Two coupled potential curves

(a) A particle on the line with two internal states has H = −d²/dx² + [[V₁, C], [C, V₂]] (ħ²/2m = 1), with V₁ = 4x², V₂ = x² − 4x + 4 and C = 2. Enclose its lowest energy E₀.
(b) As in (a), with C = 3.
(c) As in (a), with C = 5.

Bounds are rounded outwards (lower ones down, upper ones up). Gaps and percentages come from the rounded numbers as printed.

(a) Each channel obeys −d²/dx² ≥ W′ − W² with a W of its own. So with Uᵢ = Vᵢ + Wᵢ′ − Wᵢ², H ≥ E if U₁ > E and (U₁ − E)(U₂ − E) ≥ C² everywhere.

The uncoupled oscillators' W₁ = 2x and W₂ = x − 2 give the constants 2 and 1, so E₀ ≥ 3/2 − √((1/2)² + 4) = 3/2 − √17/2 > −0.57.

Take W₁ = 5x/3 − 1/3 and W₂ = 2x/3 − 7/6, and E = 1/8. Then
  U₁ − E = 11x²/9 + 10x/9 + 103/72 = (11/9)(x + 5/11)² + 311/264
  U₂ − E = 5x²/9 − 22x/9 + 229/72
  (U₁ − E)(U₂ − E) − C² = 55x⁴/81 − 64x³/27 + 637x²/324 + x/27 + 2851/5184 = (55/81)(x² − 96x/55 − 1/8)² + (299/4455)(x − 1155/598)² + 37327/129168
so E₀ ≥ 1/8 > 0.12.

Upper bound. Put exp(−a(x − bᵢ)²/2) in channel i, with overlap exp(−a(b₁ − b₂)²/4). For a = 1, b₁ = 1/2 and b₂ = 3/2, the channels' energies are 1/2 + 2 + 1 = 7/2 and 1/2 + 1/2 + 1/4 = 5/4, and their coupling is 2e^(−1/4). So E₀ ≤ 19/8 − √((9/8)² + 4e^(−1/2)) < 0.46.

So 0.12 ≤ E₀ ≤ 0.46, a gap of 28% of the height above the lower adiabatic curve's minimum (1.23). Numerically (uncertified) E₀ ≈ 0.371. On the same scale the lower bounds −0.57 and 0.12 miss it by 77% and 20%, and the upper by 7.2%.

(b) The uncoupled oscillators' W₁ = 2x and W₂ = x − 2 give the constants 2 and 1, so E₀ ≥ 3/2 − √((1/2)² + 9) = 3/2 − √37/2 > −1.55.

Take W₁ = W₂ = x/2, and E = −4/3. Then
  U₁ − E = 15x²/4 + 11/6
  U₂ − E = 3x²/4 − 4x + 35/6
  (U₁ − E)(U₂ − E) − C² = 45x⁴/16 − 15x³ + 93x²/4 − 22x/3 + 61/36 = (45/16)(x² − 8x/3 + 2/5)² + (x − 2/3)² + 4/5
so E₀ ≥ −4/3 > −1.34.

Take W₁ = 8x/5 − 2/5 and W₂ = 3x/5 − 4/5, and E = −3/5. Then
  U₁ − E = 36x²/25 + 32x/25 + 51/25 = (36/25)(x + 4/9)² + 79/45
  U₂ − E = 16x²/25 − 76x/25 + 114/25
  (U₁ − E)(U₂ − E) − C² = 576x⁴/625 − 2224x³/625 + 2488x²/625 − 228x/625 + 189/625 = (576/625)(x² − 139x/72 + 1/8)² + (1/180)(x + 36/5)² + 31x²/100
so E₀ ≥ −3/5 = −0.6.

For a = 4/3, b₁ = 1/3 and b₂ = 1, the channels' energies are 2/3 + 3/2 + 4/9 = 47/18 and 2/3 + 3/8 + 1 = 49/24, and their coupling is 3e^(−4/27). So E₀ ≤ 335/144 − √((41/144)² + 9e^(−8/27)) < −0.27.

So −0.60 ≤ E₀ ≤ −0.27, a gap of 25% of the height above the lower adiabatic curve's minimum (1.30). Numerically (uncertified) E₀ ≈ −0.380. On the same scale the lower bounds −1.55, −1.34 and −0.60 miss it by 90%, 74% and 17%, and the upper by 8.5%.

(c) The uncoupled oscillators' W₁ = 2x and W₂ = x − 2 give the constants 2 and 1, so E₀ ≥ 3/2 − √((1/2)² + 25) = 3/2 − √101/2 > −3.525.

Take W₁ = W₂ = x/2, and E = −13/4. Then
  U₁ − E = 15x²/4 + 15/4
  U₂ − E = 3x²/4 − 4x + 31/4
  (U₁ − E)(U₂ − E) − C² = 45x⁴/16 − 15x³ + 255x²/8 − 15x + 65/16 = (x − 1/3)²[(45/16)(x − 7/3)² + 43/6] + (1/3)(x + 13/6)²
so E₀ ≥ −13/4 = −3.25.

Take W₁ = 7x/4 − 1/2 and W₂ = 7x/10 − 3/5, and E = −23/10. Then
  U₁ − E = 15x²/16 + 7x/4 + 19/5 = (15/16)(x + 14/15)² + 179/60
  U₂ − E = 51x²/100 − 79x/25 + 166/25
  (U₁ − E)(U₂ − E) − C² = 153x⁴/320 − 207x³/100 + 2633x²/1000 − 97x/250 + 29/125 = (153/320)x²(x − 184/85)² + (9409/58000)(x − 116/97)² + 227081x²/986000
so E₀ ≥ −23/10 = −2.3.

For a = 4/3, b₁ = 1/3 and b₂ = 2/3, the channels' energies are 2/3 + 3/2 + 4/9 = 47/18 and 2/3 + 3/8 + 16/9 = 203/72, and their coupling is 5e^(−1/27). So E₀ ≤ 391/144 − √((5/48)² + 25e^(−2/27)) < −2.104.

So −2.300 ≤ E₀ ≤ −2.104, a gap of 14% of the height above the lower adiabatic curve's minimum (1.37). Numerically (uncertified) E₀ ≈ −2.1692. On the same scale the lower bounds −3.525, −3.250 and −2.300 miss it by 99%, 79% and 9.5%, and the upper by 4.8%.